Raising a 2-RDM bound without knowing the answer: the valence electrons of SiC⁻ at 3.20 Å

SiC⁻, with its nuclei 3.20 Å apart along z. We keep 9 electrons in 8 atom-centred combinations of ROHF/cc-pVDZ orbitals of the doublet, and freeze the other 12. They are 1 = s(C), 2 = s(Si), 3 = px(Si), 4 = px(C), 5 = py(Si), 6 = py(C), 7 = pz(C), 8 = pz(Si).

H = Σ h_pq E_pq + ½ Σ (pq|rs)(E_pq E_rs − δ_qr E_ps), where E_pq = a_p†a_q + b_p†b_q, and a and b annihilate up and down electrons. Our bounds are for this finite model, defined by these rounded integrals, with h_pq = h_qp, (pq|rs) = (qp|rs) = (rs|pq) and all others zero. Repulsion integrals under 3 were replaced by their mean field. All energies are in millihartree.
h11 = −2928, h22 = −2232, h33 = −1851, h44 = −2543, h55 = −1851, h66 = −2543, h77 = −2599, h88 = −1986, h17 = 110, h18 = −31, h27 = −1, h28 = −156, h34 = 65, h56 = 65, h78 = 33
(11|11) = 574, (11|22) = 160, (11|33) = 162, (11|44) = 546, (11|55) = 162, (11|66) = 546, (11|77) = 557, (11|88) = 179, (22|22) = 404, (22|33) = 348, (22|44) = 160, (22|55) = 348, (22|66) = 160, (22|77) = 166, (22|88) = 372, (33|33) = 336, (33|44) = 162, (33|55) = 299, (33|66) = 160, (33|77) = 166, (33|88) = 317, (44|44) = 560, (44|55) = 160, (44|66) = 504, (44|77) = 513, (44|88) = 177, (55|55) = 336, (55|66) = 162, (55|77) = 166, (55|88) = 317, (66|66) = 560, (66|77) = 513, (66|88) = 177, (77|77) = 582, (77|88) = 187, (88|88) = 380
(14|14) = 112, (16|16) = 112, (17|17) = 115, (23|23) = 74, (25|25) = 74, (28|28) = 80, (35|35) = 19, (38|38) = 20, (46|46) = 28, (47|47) = 29, (58|58) = 20, (67|67) = 29, (78|78) = 3
(11|12) = −3, (11|18) = 5, (11|27) = 8, (11|28) = 34, (11|34) = −18, (11|56) = −18, (11|78) = 5, (22|17) = −24, (22|18) = −9, (22|28) = −5, (22|34) = −9, (22|56) = −9, (22|78) = 3, (33|17) = −21, (33|18) = −6, (33|28) = 6, (33|34) = −7, (33|56) = −6, (44|12) = −3, (44|17) = −6, (44|18) = 5, (44|27) = 7, (44|28) = 33, (44|34) = −18, (44|56) = −15, (44|78) = 4, (55|17) = −21, (55|18) = −6, (55|28) = 6, (55|34) = −6, (55|56) = −7, (66|12) = −3, (66|17) = −6, (66|18) = 5, (66|27) = 7, (66|28) = 33, (66|34) = −15, (66|56) = −18, (66|78) = 4, (77|12) = −3, (77|17) = −7, (77|18) = 6, (77|27) = 8, (77|28) = 37, (77|34) = −16, (77|56) = −16, (77|78) = 4, (88|17) = −30, (88|18) = −7, (88|27) = −3, (88|28) = 11, (88|34) = −6, (88|56) = −6
(12|17) = 3, (12|28) = −4, (13|14) = −5, (14|23) = 6, (14|38) = 4, (14|47) = −3, (15|16) = −5, (16|25) = 6, (16|58) = 4, (16|67) = −3, (17|18) = 3, (17|28) = −9, (17|78) = 6, (18|28) = 3, (23|24) = −4, (23|38) = 5, (25|26) = −4, (25|58) = 5, (27|28) = 3, (28|78) = −7

We want a good lower bound on the energy E of the lowest doublet, and will compare with a trial state only at the end. The variational 2-RDM (two-electron reduced density matrix) lower bound, or bootstrap, is a semidefinite program. Its unknowns are the one- and two-body moments (expectation values), and it minimizes ⟨H⟩ under conditions that the true state meets. The moments that it finds, the minimizer, need not be those of any state. They can be taken real, and averaged over spin rotations and the changes of orbitals' signs that leave H unchanged. For an open shell, averaging over rotations makes the program smaller but the bound weaker. We start with the sum rules ⟨N⟩ = 9, ⟨E_pq N⟩ = 9⟨E_pq⟩ and ⟨S²⟩ = ¾, and with ⟨O†O⟩ ≥ 0 for every O that removes two electrons (the P condition), adds two (Q) or moves one (G). At each step we try further conditions, going on to larger ones, up to a limit, if none gains much. We shortlist them by their results, and from that list keep the cheapest that gains at least nine tenths as much as the best.

For orbital 1, say, n1 = E11, m1 = 2 − n1, q1 = n1 − 1, S1 is its spin, and z1 and s1 project on zero and single occupation. Numbers are computed in floating point unless they are called proved. Proved bounds are rounded outwards. Unproved energies and gains can be off by 1 in their last digit, as we round them so that they add up. Working uses the printed numbers, an expectation value given without working uses the unrounded moments, and a 0 may be a small number rounded.

Step 1. P, Q and G give −11736.195. We show a few of the moments, rounded, in units of 10⁻⁴.
moment | meaning | minimizer
q4 | excess electrons in px(C) | −1927
q6 | excess electrons in py(C) | −1927
q8 | excess electrons in pz(Si) | −1506
q7q8 | excess electrons in pz(C) times excess electrons in pz(Si) | −1423
q3q4 | excess electrons in px(Si) times excess electrons in px(C) | −1134
q5q6 | excess electrons in py(Si) times excess electrons in py(C) | −1134
S3·S4 | spin correlation of px(Si) and px(C) | −4439
S5·S6 | spin correlation of py(Si) and py(C) | −4439
S7·S8 | spin correlation of pz(C) and pz(Si) | −3899
E87 | an electron from pz(C) to pz(Si) | −5057
E43 | an electron from px(Si) to px(C) | 3794
E65 | an electron from py(Si) to py(C) | 3794

Erdahl's T2 condition is ⟨O†O + OO†⟩ ≥ 0 for any sum O of products of a creator followed by two annihilators. The three-body terms cancel. The negative eigenvalues of the whole T2 matrix, over spin orbitals, add up to −65695 in those units, with most weight on products of the orbitals 1†18 (2%), 1†17 (1%), 1†14 (1%) and 1†16 (1%).

To find the numbered tests, we scan thousands of simple inequalities at the minimizer, and pick a few that it breaks, favouring short ones with a large estimated gain.

(1) The spin of px(C) can couple to s(C) only while that holds one electron, and S1·S4 is −¾ in a singlet and ¼ in a triplet. So S1·S4 ≤ ¼ s1.
⟨¼ s1 − S1·S4⟩ = ¼(265) − 180 ≈ −114, which is impossible.

(2) X = m1 − q4 − q6 − q7, or 5 less the electrons in s(C), px(C), py(C) and pz(C), takes integer values, so X² ≥ X.
⟨X⟩ = ⟨m1 − q4 − q6 − q7⟩ = 1058 − (−1927) − (−1927) − (−1124) = 6036
⟨X²⟩ = ⟨3 + m1 + 2 z1 − s4 − s6 − s7 − 2 m1q4 − 2 m1q6 − 2 m1q7 + 2 q4q6 + 2 q4q7 + 2 q6q7⟩ = 30000 + 1058 + 2(396) − 7648 − 7648 − 7805 − 2(309) − 2(309) − 2(361) + 2(−399) + 2(−252) + 2(−252) = 4985
⟨½X(X − 1)⟩ = ½(4985) − ½(6036) = −525.5, which is impossible.

(3) The spin of s(C) can't pair fully with px(Si), py(Si) and pz(Si) at once. They have spin j ≤ 3/2, and its product with a spin ½ is at least −(j + 1)/2. So S1·(S3 + S5 + S8) ≥ −(5/4) s1.
⟨(5/4) s1 + S1·S3 + S1·S5 + S1·S8⟩ = (5/4)(265) + (−188) + (−188) + (−266) ≈ −311, which is impossible.

T2′ extends T2 by letting each of its two squares add its own single annihilators, on any of the same orbitals, to O. Braces limit O to some orbitals. Three sets in braces give the orbitals for each of O's three factors. Doublet or quartet limits O to that spin. We can ask that a few orbitals have a positive reduced density matrix, with only the electron numbers and spins that the other orbitals can complete. Its higher moments are new unknowns, shared with any other condition on those orbitals.
A condition's cost is its number of Lagrange multipliers: one for an equation or inequality, and r(r + 1)/2 for each spin block with r rows, which makes 6304 for P, Q and G. Its least eigenvalue is that of its matrix at the current minimizer, in the moments' units, with a row for each distinct product of operators. Its gain is the rise in the bound when we add it and solve again. A density matrix has a row for each allowed state. Higher moments are chosen to make the least eigenvalue as large as possible, even where kept conditions share them.
To search for good orbitals for a type of condition, we estimate the gains of many choices, solve with up to three of the most promising, and list the best. Other candidates may just take the orbitals of a numbered test. In all we solve with 15 conditions, and list 11.
condition | cost | least eigenvalue | gain
(1) alone | 1 | – | 0.859
(3) alone | 1 | – | 0.467
(2) alone | 1 | – | 6.643
(1) for every choice of orbitals | 56 | – | 3.322
quartet T2 on {1,2,7,8} | 300 | −156 | 1.468
density matrices of {1,4,6}, {1,4,8} and {1,6,8} | 315 | −16 | 4.667
T2′ on {1,8}†{1,8}{4,6,7,8} | 925 | −192 | 4.330
density matrix of {1,3,5,8} | 944 | −2.5 | 1.855
density matrix of {1,4,6,7} | 944 | −3.8 | 11.822
density matrix of {1,2,7,8} | 944 | −11 | 7.608
T2 on {1,3,4,5,8}†{1}{2,4,6,8} | 1030 | −178 | 3.127
We keep the density matrix of {1,4,6,7}, and the bound rises to −11724.373.

Step 2. The unit is now 10⁻³. From here on we mostly pick moments that have changed a lot, or that a test below depends on.
moment | meaning | last minimizer | minimizer
q7q8 | excess electrons in pz(C) times excess electrons in pz(Si) | −142 | −173
S2·S5 | spin correlation of s(Si) and py(Si) | 8 | 9
S3·S7 | spin correlation of px(Si) and pz(C) | −169 | −141
S7·S8 | spin correlation of pz(C) and pz(Si) | −390 | −350
E87 | an electron from pz(C) to pz(Si) | −506 | −591

T1 is like T2, but for products of three annihilators. The negative eigenvalues of T1 add up to −2008, led by 178 (4%), 278 (3%), 134 (3%) and 156 (3%). Those of T2 add up to −5679, led by 1†18 (1%), 3†56 (1%), 5†34 (1%) and 2†12 (1%).

(4) X = m1 − q7 − q8, or 4 less the electrons in s(C), pz(C) and pz(Si), takes integer values, so X² ≥ X.
⟨X⟩ = ⟨m1 − q7 − q8⟩ = 89 − (−136) − (−141) = 366
⟨X²⟩ = ⟨2 + m1 + 2 z1 − s7 − s8 − 2 m1q7 − 2 m1q8 + 2 q7q8⟩ = 2000 + 89 + 2(26) − 738 − 724 − 2(27) − 2(45) + 2(−173) = 189
⟨½X(X − 1)⟩ = ½(189) − ½(366) = −88.5, which is impossible.

(5) W = S2·S7 − 3 S2·S5 vanishes unless s(Si) has an unpaired electron. If only orbital 7 has one too, W ≥ −¾, and if only 5 has, W ≥ −¾. If both have, W is −½ in the quartet and ½ ± ½√13 in the doublets. So, rounding down, W ≥ −(11/8) s2.
⟨(11/8) s2 + S2·S7 − 3 S2·S5⟩ = (11/8)(14) + (−9) − 3(9) = −16.75, which is impossible.

We solve with 27 conditions, and list 12. From a long list like this one we also drop some at random, but never the best of all.
condition | cost | least eigenvalue | gain
(4) alone | 1 | – | 0.642
(5) alone | 1 | – | 0.170
density matrix of {2,5,7} | 105 | −0.73 | 0.564
(5) for every choice of orbitals | 336 | – | 0.344
density matrix of {1,6,7,8} | 944 | −0.80 | 3.878
density matrix of {1,2,7,8} | 944 | −1.0 | 5.720
T1 on {3,4,6}{4,5,6}{1,3,5,8} | 1217 | −49 | 2.173
T2 on {2,4,7,8}†{2,7}{1,3,8} | 1476 | −12 | 1.434
T1 on {1,2,5,6,7,8} | 2695 | −55 | 4.155
T2′ on {3,4,5,6} | 2928 | −60 | 1.338
T1 on {1,2,4,5,6,7,8} | 6958 | −55 | 4.704
T2 on {3,4,5,6,7,8}†{3,5,8}{3,4,5,6,8} | 9486 | −46 | 2.053
We keep the density matrix of {1,2,7,8}, and the bound rises to −11718.653.

Step 3.
moment | meaning | last minimizer | minimizer
m2 | holes in s(Si) | 54 | 47
S2·S3 | spin correlation of s(Si) and px(Si) | 9 | 7
S3·S7 | spin correlation of px(Si) and pz(C) | −141 | −116
S5·S7 | spin correlation of py(Si) and pz(C) | −141 | −116
E83² | a pair from px(Si) to pz(Si) | 1 | −17

The negative eigenvalues of T1 add up to −1549, led by 134 (4%), 156 (4%), 347 (3%) and 567 (3%). Those of T2 add up to −3936, led by 1†13 (2%), 1†15 (2%), 3†56 (1%) and 5†34 (1%).

(6) The spin of px(Si) can couple to s(Si) only while that holds one electron. So S2·S3 ≤ ¼ s2.
⟨¼ s2 − S2·S3⟩ = ¼(14) − 7 = −3.5, which is impossible.

(7) This tests the amplitude for moving two electrons from s(C) and s(Si) to py(Si) and py(C) with the T2′ operators u = a2E25, v = m2a5, w = E26a1 and x = E61a2, writing (u,v) for ⟨u†v + vu†⟩.
(u,u) = ⟨m2 − z2 − 2 S2·S5⟩ = 47 − 17 − 2(7) = 16
(v,v) = ⟨m2 + 2 z2⟩ = 47 + 2(17) = 81
(w,w) = ⟨½ m1 + ½ m2 − ½ m1m2 − ½ m1q6 + ½ m2q6 − 2 S2·S6⟩ = ½(77) + ½(47) − ½(40) − ½(15) + ½(4) − 2(−5) = 46.5
(x,x) = ⟨1 − ½ m1 − ½ m2 − q6 + ½ m1m2 + ½ m1q6 + ½ m2q6 − 2 S1·S6⟩ = 1000 − ½(77) − ½(47) − (−216) + ½(40) + ½(15) + ½(4) − 2(7) = 1169.5
(u,v) = ⟨½ m2 + z2⟩ = ½(47) + 17 = 40.5
(u,w) = ⟨½ E12E65⟩ = ½(17) = 8.5
(u,x) = ⟨E61E52⟩ = −99
(v,w) = ⟨−½ E62E15⟩ = −½(−14) = 7
(v,x) = ⟨½ E61E52⟩ = ½(−99) = −49.5
(w,x) = ⟨−½ E62²⟩ = −½(−7) = 3.5
For O = 15u − 7v − w + x, (O,O) = 225(16) + 49(81) + 46.5 + 1169.5 − 210(40.5) − 30(8.5) + 30(−99) + 14(7) − 14(−49.5) − 2(3.5) = −2161, which is impossible.

We solve with 8 conditions, and list 6.
condition | cost | least eigenvalue | gain
(6) alone | 1 | – | 0.163
T2′ on {2,6}†{1,2}{2,5,6} | 520 | −7.6 | 0.375
density matrix of {3,4,5,6} | 944 | −1.1 | 3.069
density matrix of {1,2,5,6} | 944 | −0.61 | 1.619
T1 on {1,3,4,5,6,7,8} | 6958 | −61 | 4.714
T2′ on {3,4,5,6,8} | 10455 | −61 | 1.748
We keep T1 on {1,3,4,5,6,7,8}, and the bound rises to −11713.939.

Step 4. The unit is now 10⁻⁴.
moment | meaning | last minimizer | minimizer
s6 | py(C) singly occupied | 7223 | 7420
S3·S7 | spin correlation of px(Si) and pz(C) | −1163 | −1468
S5·S7 | spin correlation of py(Si) and pz(C) | −1163 | −1468
E71² | a pair from s(C) to pz(C) | −589 | −691
E52E76 | electrons from s(Si) to py(Si) and from py(C) to pz(C) | 70 | 285

The negative eigenvalues of T1 add up to −3603, led by 238 (5%), 258 (5%), 235 (5%) and 233 (4%). Those of T2 add up to −24615, led by 3†45 (2%), 5†36 (2%), 4†35 (2%) and 6†35 (2%).

(8) This tests the amplitude for moving two electrons from s(C) and s(Si) to py(Si) and py(C) with the T2′ operators u = a2E25, v = m2a5, w = E61a2 and x = E76a2.
(u,u) = ⟨m2 − z2 − 2 S2·S5⟩ = 166
(v,v) = ⟨m2 + 2 z2⟩ = 758
(w,w) = ⟨1 − ½ m1 − ½ m2 − q6 + ½ m1m2 + ½ m1q6 + ½ m2q6 − 2 S1·S6⟩ = 11404
(x,x) = ⟨½ + ½ q6 − ½ q7 − ½ m2q6 + ½ m2q7 − ½ q6q7 − 2 S6·S7⟩ = 2965
(u,v) = ⟨½ m2 + z2⟩ = 379
(u,w) = ⟨E61E52⟩ = −838
(u,x) = ⟨E52E76⟩ = 285
(v,w) = ⟨½ E61E52⟩ = −419
(v,x) = ⟨½ E52E76⟩ = 142
(w,x) = ⟨E61E67⟩ = −57
For O = 17u − 8v + w − x, (O,O) = 289(166) + 64(758) + 11404 + 2965 − 272(379) + 34(−838) − 34(285) − 16(−419) + 16(142) − 2(−57) = −21325, which is impossible.

(9) X = −q5 − q6, or 2 less the electrons in py(Si) and py(C), takes integer values, so X² ≥ X.
⟨X⟩ = ⟨−q5 − q6⟩ = −(−631) − (−1957) = 2588
⟨X²⟩ = ⟨2 − s5 − s6 + 2 q5q6⟩ = 20000 − 8384 − 7420 + 2(−1062) = 2072
⟨½X(X − 1)⟩ = ½(2072) − ½(2588) = −258, which is impossible.

condition | cost | least eigenvalue | gain
(9) alone | 1 | – | 0.105
(8) alone | 1 | – | 0.142
(8) with any coefficients | 10 | −62 | 0.145
density matrix of {5,6} | 15 | −32 | 0.105
density matrices of {2,3,7}, {2,5,7}, {3,4,5} and {3,5,6} | 420 | −31 | 1.752
density matrix of {3,4,5,6} | 944 | −12 | 1.622
all of T1 | 15792 | −170 | 2.081
T2′ on {3,4,5,6,8}†{3,4,5,8}{3,4,5,6,7} | 16513 | −693 | 1.043
We keep all of T1, and the bound rises to −11711.858.

We stop here, as the conditions' gains have become small next to their total so far.

How much is still missing? The bound has risen by 24.337, while the sum of T2's negative eigenvalues, in units of 10⁻³, has gone from −6570 to −1785. But that sum can't see what T2 itself misses, so a small one doesn't mean a small gap. To know, we need an upper bound.
A configuration lists the number of electrons in each orbital. The upper bound comes from a trial state, here the lowest doublet eigenvector, at −11681.888. Its main configurations, with their weights rounded down, are 22111101 52.7%, 22111110 25.3%, 22112010 4.2%, 22201110 4.2%, 12111111 2.9%, 22021101 1.9%. So the gap was 54.307 and is now 29.970, with 45% of it closed.

These four additions cost 24638. Leaving out each addition in turn would lose 10.151, 3.750, 0.000 and 2.081. So T1 on {1,3,4,5,6,7,8} could now be dropped. For comparison, P, Q and G would leave 44.724 with all of T1 at a cost of 15792, or 32.427 with all of T2′ at a cost of 164856.

For the member of the multiplet with Sz = S, which S₊ annihilates, instead of the average over rotations, P, Q and G alone would cost 18200 and leave an energy gap of 48.729.

For the conditions that we kept, the Lagrange multipliers write H as a constant plus terms with nonnegative expectation values (a sum-of-squares certificate, too long to print). Rounding them and the trial state, checking in exact arithmetic and rounding the result outwards proves −11711.859 ≤ E ≤ −11681.888.
Evaluating the certificate in the trial state shows where the remaining gap is, rounded so as to add up: 0.243 in P, 1.301 in Q, 12.099 in G, 4.652 in the density matrix of {1,4,6,7}, 1.759 in the density matrix of {1,2,7,8} and 9.916 in all of T1. The other condition has under 0.001.